Three different atoms in a one-dimensional trap

Atoms A, B and C of masses 1, 3 and 1 move on a continuous line, each in a harmonic trap with ħ = ω = 1. Pairs repel by gδ(x − x′), with g(AB) = 10, g(AC) = 5 and g(BC) = 0.5. E is the third level of even parity of the internal motion, without the centre of mass's ½.

Bounds are rounded outwards (lower ones down, upper ones up). Gaps come from the printed numbers.

In mass-scaled coordinates this is a plane oscillator, where a pair of reduced mass μ makes a δ line of strength γ = g√μ: 10√(3/4) = 8.6603 for AB, 5√(1/2) = 3.5355 for AC and 0.5√(3/4) = 0.43301 for BC. Each ordering fills a wedge of angle φ, with cos²φ = (3/4) × (1/2)/1² = 3/8 (52.24°) for BAC, cos²φ = (3/4) × (3/4)/3² = 1/16 (75.52°) for ABC and cos²φ = (1/2) × (3/4)/1² = 3/8 (52.24°) for ACB. Free levels are 1, 3, 3, 3, 5, 5, 5, 5, …, and hard cores on all three pairs give 1 + 180°/52.24° in ACB, so 3 ≤ E ≤ 4.446.

In the free states with (2, 0), (1, 1) and (0, 2) quanta along and across AB, √π V = 8.6603 × [[1, 0, 0], [0, 0, 0], [0, 0, 1/2]] + 3.5355 × [[43/128, 0.0428, 45/128], [0.0428, 45/64, 0.2995], [45/128, 0.2995, 59/128]] + 0.43301 × [[0.4434, 0.1391, 0.0879], [0.1391, 45/256, −0.3102], [0.0879, −0.3102, 0.8809]] ≈ [[10.040, 0.212, 1.281], [0.212, 2.562, 0.925], [1.281, 0.925, 6.341]], with eigenvalues 2.347, 6.126 and 10.470, so first order estimates 3 + 6.126/√π = 6.456, beyond even the hard-core value.

Weinstein weakens each line by letting it act on only n Hermite modes. With G their free resolvent, each negative eigenvalue of 1/γ + G(ε) is a level lifted above ε. Take ε = 3.33 and the mode exp(−x²/2), which leaves 2.83 for the motion across. On one line G = Γ(−1.165)/2Γ(−0.665) = −0.731558. Between lines √π G = Σⱼ C(2j, j) 4⁻ʲ cos²ʲφ/(2j + 1 − ε):
AB and AC: −1/2.33 − (3/16)/0.33 + (27/512)/1.67 + (135/8192)/3.67 + 0.00541/5.67 + …, so the whole series gives G = −0.541631
AB and BC: −1/2.33 − (1/32)/0.33 + (3/2048)/1.67 + 7.63×10⁻⁵/3.67 + 4.17×10⁻⁶/5.67 + …, so G = −0.295061
AC and BC: −1/2.33 − (3/16)/0.33 + (27/512)/1.67 + (135/8192)/3.67 + 0.00541/5.67 + …, so G = −0.541631.
On AB, AC and BC, 1/γ + G = [[0.115470 − 0.731558, −0.541631, −0.295061], [−0.541631, 0.282843 − 0.731558, −0.541631], [−0.295061, −0.541631, 2.309401 − 0.731558]], with eigenvalues −1.20, −0.0096 and 1.72. Of four free levels under 3.33, two can stay, so E ≥ 3.33. At 3.38, [[−0.493, −0.494, −0.283], [−0.494, −0.326, −0.494], [−0.283, −0.494, 1.701]] lifts one of four, too few.

Rayleigh–Ritz with polynomials in each wedge's polar coordinates gives upper bounds. Gaps are relative to the shift from 3, about 1.06.
n | trial functions | lower | upper | gap | time
1 | hard cores | 3.33 | 4.45 | 106% | 0.11 s
2 | 19 | 4.05 | 4.17 | 11% | 0.12 s
4 | 61 | 4.06163 | 4.06183 | 0.019% | 0.15 s
8 | 127 | 4.061765 | 4.061810 | 0.0042% | 0.21 s
16 | 271 | 4.061794 | 4.061809 | 0.0014% | 0.41 s
32 | 433 | 4.0618037 | 4.0618086 | 0.00046% | 0.97 s
So 4.0618037 ≤ E ≤ 4.0618086. Eight modes give 3.663 without AB (whose trial ⟨V⟩ is 0.154), 3.939 without AC (whose trial ⟨V⟩ is 0.125) and 4.017 without BC (whose trial ⟨V⟩ is 0.035).

The same methods enclose the other low levels of this symmetry.
level | free | bounds (lower at n = 8) | all cores hard
lowest | 1 | [2.4940, 2.4951] | 1 + 180°/75.52° ≈ 3.383 in ABC
second | 3 | [3.671003, 3.671042] | 1 + 180°/52.24° ≈ 4.446 in BAC
fourth | 3 | [4.4261, 4.4293] | 3 + 180°/75.52° ≈ 5.383 in ABC
fifth | 5 | [5.189884, 5.189887] | 1 + 360°/75.52° ≈ 5.767 in ABC
sixth | 5 | [5.62962, 5.62975] | 3 + 180°/52.24° ≈ 6.446 in BAC

Scaling all couplings:
g(AB), g(AC), g(BC) | lower at n = 16 | upper
1, 0.5, 0.05 | 3.2933524 | 3.2933597
5, 2.5, 0.25 | 3.819864 | 3.819897
20, 10, 1 | 4.2394306 | 4.2394321
100, 50, 5 | 4.4038673 | 4.4038680